Two-sided bounds on the π ionization energies of furfural

Furfural, C₅H₄O₂, has the SMILES O=Cc1ccco1, whose order numbers its heavy atoms. It is held planar, with these (y, z) in Å: O1 (0.30, 2.90), C2 (−0.52, 2.00), C3 (−0.17, 0.59), C4 (1.03, −0.08), C5 (0.72, −1.47), C6 (−0.64, −1.55), O7 (−1.20, −0.32). Hydrogens lie on the outer bisectors, with C–H = 1.09 Å. Ĥ is the Coulomb Hamiltonian of 8 π electrons (42 more are frozen) in 7 orbitals: π₁² π₂² π₃² π₄² of Hartree–Fock (RHF) in cc-pVDZ, and the 3 virtual π combinations closest to the STO-3G space. Its rounded integrals define a finite-basis problem, not the continuum one. Energies are in eV, with totals counted from E(RHF) = −341.377 Eh. The Fock levels are π₁ −17.93 (58% on O7), π₂ −14.41 (55% on O1), π₃ −11.29 (36% on C5), π₄ −9.12 (35% on C3), π₅ 4.24 (25% on C2), π₆ 7.93 (33% on C5) and π₇ 10.22 (28% each on C3 and C4). Percentages are uncertified weights of orbitals on atoms and, below, of vectors in excitations i → a of the RHF determinant (only the largest are listed).

ψ is the lowest of 490 ¹A′ states (in Cs). Bound the vertical ionization energies I₁ ≤ I₂ ≤ …, counted within each symmetry, to ²A″ states of C₅H₄O₂⁺ in the same orbitals, with trial spaces of up to n + 1 holes and n particles (1h, 2h1p, …) and sharp floors under higher levels. Bounds are rounded outwards. Widths are taken from the printed bounds; other table entries, intermediate steps and diagnostics use unrounded values.

As exceptions, the intervals for I + ε and comparisons between bounds come from the printed numbers. In the tables, the Ritz value θ₁ is an upper bound, and so is rounded up.

A converged Temple bound fixes ψ's energy at −2.1048. Counted from there, Ritz values θ_j are upper bounds on I_j. Let W be the Gram matrix of their residuals, with W₁₁ = σ₁². Let β_m be level m + 1, rounded down after an untimed diagonalization and proved by a Cholesky factorization, so that I_(m+1) ≥ β_m. If θ_m < β_m, the eigenvalues of the m×m matrix θ_j δ_jk − W_jk/√((β_m − θ_j)(β_m − θ_k)) are lower bounds on I₁ to I_m (Lehmann; Temple for m = 1).

²A″ has 784 states, beginning with 89% π₄ hole, 85% π₃ hole, 57% π₂ hole and 30% π₄² → π₅, and β₁ = 10.75, β₂ = 12.93 and β₃ = 14.89. The bare π₄ hole has θ = 9.124 + 2.105, and 23% of its variance is from 2h1p terms; its largest part is 11% π₂² π₄ → π₅². At 3h2p, θ₁ = 9.186, θ₂ = 10.925, W₁₁ = 4.504, W₂₂ = 6.352 and |W₁₂| = 0.04442. Temple gives I₁ ≥ 9.186 − 4.504/(10.75 − 9.186) ≈ 6.30. For m = 2 the diagonal is 9.186 − 4.504/3.744 = 7.98 and 10.925 − 6.352/2.005 = 7.76, and the coupling 0.04442/√(3.744×2.005) = 0.0162, so I₁ ≥ 7.75 and I₂ ≥ 7.98.
space | size | ms | θ₁ | σ₁ | I₁ ≥ (m = 1) | I₁ ≥ (m = 2) | I₁ ≥ (m = 3) | I₂ without β₁ | I₃ without β₂
1h | 4 | 2 | 11.23 | 6.61 | – | – | – | ≤ 13.40 | ≤ 16.52
2h1p | 52 | 1 | 10.55 | 5.97 | −160 | −81.51 | −26.83 | [−3.96, 12.51] | [2.48, 14.21]
3h2p | 244 | 3 | 9.19 | 2.12 | 6.30 | 7.75 | 7.86 | [8.43, 10.93] | [9.34, 13.24]
4h3p | 540 | 13 | 9.12 | 1.44 | 7.85 | 8.56 | 8.75 | [10.06, 10.83] | [12.22, 12.98]
5h4p | 732 | 29 | 9.071 | 0.296 | 9.017 | 9.047 | 9.054 | [10.723, 10.758] | [12.876, 12.941]
6h5p | 780 | 34 | 9.0688 | 0.105 | 9.0622 | 9.0659 | 9.0668 | [10.7479, 10.7556] | [12.9346, 12.9388]
At 4h3p, m = 3 is 3.4 times as tight as Temple.

The best bounds, including those from β, compare with Koopmans' theorem (ε is the Fock level, as rounded) as follows, for the distinct tabulated levels enclosed to within 2 eV:
state | largest part | I | width/I | Koopmans' −ε | I + ε
1 ²A″ | 89% π₄ hole | [9.0668, 9.0688] | 0.022% | 9.12 | [−0.0532, −0.0512]
2 ²A″ | 85% π₃ hole | [10.75, 10.7556] | 0.052% | 11.29 | [−0.5400, −0.5344]
3 ²A″ | 57% π₂ hole | [12.9346, 12.9388] | 0.032% | 14.41 | [−1.4754, −1.4712]